Bounds from closed walks for the Hubbard model on a chain with four-rings, hexagons and four sites per cell at n = 1

Spin-½ electrons move on an infinite one-dimensional lattice with sites A, B, C and D in each cell. Each cell's bonds, with the far end's cell offset in brackets, are of two types:
  α: A–C, A–D, B–C, B–D, with t = 1
  β: C–D(1), D–C(1), with t = 0.5
Coordination numbers are 2 for A and B, and 4 for C and D.

  H = −Σ_bonds t T_ij + Σ_sites U d_i,

with T_ij = Σ_σ (c†_iσ c_jσ + h.c.), n_i = n_i↑ + n_i↓ and d_i = n_i↑ n_i↓. Here U = 1. There is n = 1 electron per site, and e is the ground-state energy per site. What do closed walks prove about e and ⟨d⟩?

Bounds are rounded outwards (lower ones down, upper ones up). Gaps come from the printed bounds, as does the percentage after “at least”, which is rounded down.

The Langer–Mattis bound. The lattice is bipartite, so averaging over particle–hole conjugation makes every ⟨n_iσ⟩ = ½. Then b_iσ = (2n_i,−σ − 1)c_iσ has {b, b†} = 1 and ⟨{c, b†}⟩ = 0, so c and b obey Pauli's principle as two orbitals would. Since d = (c†b + b†c)/4 + n_σ/2, H is quadratic in them apart from U/4 per site, and a level ε of the hopping matrix gives the block [[ε, 0.125], [0.125, 0]] for each spin. Filling the negative levels gives
  e ≥ 0.25 − avg √(ε² + 0.0625),
where avg is the mean over that matrix's spectrum. The Fermi sea in a staggered magnetic field ±Δ has ⟨d_i⟩ = ¼ − m_i², m_i being its staggered shift of ⟨n_i↑⟩. With |U|m² ≥ 2Δm − Δ²/|U|,
  e ≤ 0.25 + Δ² − avg √(ε² + Δ²).

At wave number k the levels solve ε⁴ − (4.5 + 0.5 cos 2k)ε² + (4 cos k)ε = 0. Let w count the walks of j steps to each site, weighted by the product of their t. Then Σw², averaged over the start, is M_2j = avg ε^2j.
  From A (and likewise B), by j:
    1: 1 on C, D. Σw² = 2.
    2: 2 on A, B; 0.5 on C(−1), D(−1), C(1), D(1). Σw² = 9.
    3: 4.5 on C, D; 1 on A(−1), B(−1), A(1), B(1); 0.25 on C(−2), D(−2), C(2), D(2). Σw² = 44.75.
    4: 9 on A, B; 4.375 on C(−1), D(−1), C(1), D(1); 0.5 on A(−2), B(−2), A(2), B(2); 0.125 on C(−3), D(−3), C(3), D(3). Σw² = 239.625.
    5: 22.375 on C, D; 8.75 on A(−1), B(−1), A(1), B(1); 3.25 on C(−2), D(−2), C(2), D(2); 0.25 on A(−3), B(−3), A(3), B(3); 0.0625 on C(−4), D(−4), C(4), D(4). Σw² ≈ 1350.0.
    6: 44.75 on A, B; 30.3125 on C(−1), D(−1), C(1), D(1); 6.5 on A(−2), B(−2), A(2), B(2); 2.15625 on C(−3), D(−3), C(3), D(3); 0.125 on A(−4), B(−4), A(4), B(4); 0.03125 on C(−5), D(−5), C(5), D(5). Σw² ≈ 7868.2.
  From C (and likewise D), by j:
    1: 1 on A, B; 0.5 on D(−1), D(1). Σw² = 2.5.
    2: 2.5 on C; 2 on D; 0.5 on A(−1), B(−1), A(1), B(1); 0.25 on C(−2), C(2). Σw² = 11.375.
    3: 4.5 on A, B; 2.375 on D(−1), D(1); 2 on C(−1), C(1); 0.25 on A(−2), B(−2), A(2), B(2); 0.125 on D(−3), D(3). Σw² = 60.0625.
    4: 11.375 on C; 11 on D; 4.375 on A(−1), B(−1), A(1), B(1); 1.75 on C(−2), C(2); 1.5 on D(−2), D(2); 0.125 on A(−3), B(−3), A(3), B(3); 0.0625 on C(−4), C(4). Σw² = 43219/128.
    5: 22.375 on A, B; 15.3125 on D(−1), D(1); 15 on C(−1), C(1); 3.25 on A(−2), B(−2), A(2), B(2); 1.15625 on D(−3), D(3); 1 on C(−3), C(3); 0.0625 on A(−4), B(−4), A(4), B(4); 0.03125 on D(−5), D(5). Σw² ≈ 1967.2.
Carried on to j = 6, this gives M_2 = (2 × 2 + 2 × 2.5)/4 = 2.25, M_4 = (2 × 9 + 2 × 11.375)/4 = 10.1875, M_6 = (2 × 44.75 + 2 × 60.0625)/4 = 52.40625, M_8 = 73891/256, M_10 ≈ 1658.6 and M_12 ≈ 9798.1. Numbers marked ≈ are rounded from exact fractions, which the later steps use.

In x = ε², the square root has negative even derivatives and positive odd ones. So Gauss's quadrature overestimates its mean, and Radau's, with an extra node at x = 0, underestimates it.
  One Gauss node, at M_2: e ≥ 0.25 − √(2.25 + 0.0625) ≥ −1.2707.
  One Radau node, at M_4/M_2 = 163/36 with weight M_2²/M_4 = 81/163, and Δ = 0.28: 0.25 + 0.0784 − (82/163) × 0.28 − (81/163)√(163/36 + 0.0784) gives e ≤ −0.8789.
More nodes are zeros of the orthogonal polynomials P_(j+1) = εP_j − a_j P_(j−1), with a_j = 2.25, 41/18, 3617/2952, ≈2.4248, ≈1.1837, ≈1.6773. An equation with ≈ has rounded coefficients, and the nodes solve the exact one. Each sum is of weight × square root, and its bound is certified from unrounded values.
  Gauss, to M_6: 1312x² − 7548x + 3617 = 0 at 0.52758 and 5.22547; 0.63336 × 0.76817 + 0.36664 × 2.29956 ≈ 1.32964, so e ≥ −1.0797.
  Radau, to M_8, Δ = 0.24: 57872x² − 473268x + 794917 = 0 at 2.36164 and 5.81620; 0.40210 × 0.24000 + 0.35533 × 1.55539 + 0.24257 × 2.42359 ≈ 1.23707, so e ≤ −0.9294.
  Gauss, to M_10: x³ − 9.3615x² + 20.545x − 3.2632 ≈ 0 at 0.17207, 3.12938 and 6.06005; 0.48674 × 0.48432 + 0.32215 × 1.78658 + 0.19111 × 2.47438 ≈ 1.28416, so e ≥ −1.0342.
  Radau, to M_12, Δ = 0.22: x³ − 11.039x² + 34.262x − 26.302 ≈ 0 at 1.14833, 3.69990 and 6.19054; 0.35221 × 0.22000 + 0.21540 × 1.09395 + 0.27065 × 1.93605 + 0.16174 × 2.49779 ≈ 1.24111, so e ≤ −0.9427.
Walks of 16 steps give −1.0230 ≤ e ≤ −0.9478, and of 24 steps give −1.0130 ≤ e ≤ −0.9497, and of 32 steps give −1.0118 ≤ e ≤ −0.9504, in <0.1 s. By Radau's rule the lower formula is at most −1.0110.

Anderson's bound instead spreads one cell of H − μN over equivalent terms of an operator h on the sites C0 A1 B1 C1 D1 C2, numbered from 1, and takes its lowest level over all particle numbers. Sites are named by position, so B1 is site B of cell 1. The best weights, at μ = 0.5, round to
  h = −1.5(T_24 + T_34)/2 − 2.5(T_25 + T_35)/2 − (T_15 + T_56)/2 + 2(d_2 + d_3)/2 + 0.46 d_4 + 1.54 d_5 − (n_2 + n_3)/2 − 0.23 n_4 − 0.77 n_5.
With 0, 1, 2, … electrons the lowest levels are about 0.00, −2.72, −5.11, −5.57, −5.93, −6.185, −6.185, −6.185, −5.93, −5.57, −5.11, −2.72, 0.00. The proved minimum gives e ≥ [−6.1847 + 0.5 × 4]/4 ≥ −1.0462.
Below, U varies, and the best bounds' gap is relative to |upper bound|.
U | Langer–Mattis | cluster | upper bound | gap
0.25 | −1.1370 | −1.1963 | −1.1146 | 2.0%
0.5 | −1.0907 | −1.1444 | −1.0586 | 3.0%
1 | −1.0118 | −1.0462 | −0.9504 | 6.5%
2 | −0.8814 | −0.8726 | −0.7572 | 15%
4 | −0.6887 | −0.6156 | −0.4939 | 25%
The cluster is better at U = 2 and 4. At large U the two formulas tend to −4.5/|U| and −2.25/|U|.

At U = 1, a matrix-product state of bond dimension 100 improves the upper bound to −0.9696, so at least 31% of the gap between the two 32-step bounds lies on the upper side. Thus −1.0118 ≤ e ≤ −0.9696. The lower bound comes from walks of 32 steps, by a separate certificate that is not shown. Since e is concave in U with slope ⟨d⟩, the chord to U = 4 gives ⟨d⟩ ≥ (−0.6156 + 0.9696)/3 ≥ 0.118, and that to U = 0.25 gives ⟨d⟩ ≤ (−0.9696 + 1.1370)/0.75 ≤ 0.224. Uncertified, the 32-step lower bound's slope is 0.146, and the best trial state has 0.188.